Counting the bound states of a well between two plateaus

A particle on the line has H = −d²/dx² + V with V = 4 tanh⁴x + (1/2) tanh²x + tanh x (ħ²/2m = 1). How many levels E₀ < E₁ < … lie below the continuum? Also enclose the highest of them.

Bounds are rounded outwards (lower ones down, upper ones up). Gaps and percentages come from the rounded numbers as printed.

Put t = tanh x ∈ (−1, 1), so that t′ = 1 − t² and V = 4t⁴ + t²/2 + t, which tends to 7/2 on the left and 11/2 on the right. The continuum starts at 7/2, which is also the min–max value of any level that doesn't exist.

The Rosen–Morse potential V₀ = 88t²/9 + 8t/9 has levels eₙ = 88/9 − (8/3 − n)² − (16/81)/(8/3 − n)² while 8/3 − n > 2/3, and a continuum from 80/9. Since
  V − V₀ + 97/18 = 4t⁴ − 167t²/18 + t/9 + 97/18 = (t + 1)[(1 − t)[4(t + 1)(1 − t) + 23/18] + 1/9] ≥ 0
min–max gives E₂ ≥ 80/9 − 97/18 = 7/2. So there are at most two levels.

Take φ = e^(−x/2) sech x and the orthogonal χ = (t + 1/2)φ. Matrix elements are taken as (g, Hh) = ∫(g′h′ + Vgh). Averaging over the normalized φ², (n + 2)⟨tⁿ⁺¹⟩ = n⟨tⁿ⁻¹⟩ − ⟨tⁿ⟩, so ⟨t⟩ = −1/2, ⟨t²⟩ = 1/2, ⟨t³⟩ = −3/8, ⟨t⁴⟩ = 3/8, ⟨t⁵⟩ = −5/16 and ⟨t⁶⟩ = 5/16. Then
  (φ, Hφ) = ⟨4t⁴ + 3t²/2 + 2t + 1/4⟩ = 3/2 + 3/4 − 1 + 1/4 = 3/2
  (φ, Hχ) = ⟨4t⁵ + 2t⁴ + 5t³/2 + 13t²/4 + t/4 − 3/8⟩ = −5/4 + 3/4 − 15/16 + 13/8 − 1/8 − 3/8 = −5/16
  (χ, Hχ) = ⟨4t⁶ + 4t⁵ + 11t⁴/2 + 11t³/2 − 7t²/8 − 5t/4 + 9/16⟩ = 5/4 − 5/4 + 33/16 − 33/16 − 7/16 + 5/8 + 9/16 = 3/4
  ‖χ‖² = ⟨t² + t + 1/4⟩ = 1/2 − 1/2 + 1/4 = 1/4
The Ritz values solve (E − 3/2)(E − 3) = 25/64, so E₀ ≤ 9/4 − √((3/4)² + 25/64) = 9/4 − √61/8 < 1.274 and E₁ ≤ 9/4 + √((3/4)² + 25/64) = 9/4 + √61/8 < 3.227. That is below 7/2, so the count is exactly two.

The Rosen–Morse potential V₀ = 6t² + t has levels eₙ = 6 − (2 − n)² − (1/4)/(2 − n)² while 2 − n > √2/2, and a continuum from 5. Since
  V − V₀ + 121/64 = 4t⁴ − 11t²/2 + 121/64 = 4(t² − 11/16)² ≥ 0
min–max gives E₁ ≥ 19/4 − 121/64 = 183/64.

So 2.859 ≤ E₁ ≤ 3.227, a gap of 127% of its binding energy (0.290). Numerically (uncertified) E₁ ≈ 3.2101. On the same scale the lower bound misses it by 121%, and the upper by 5.8%.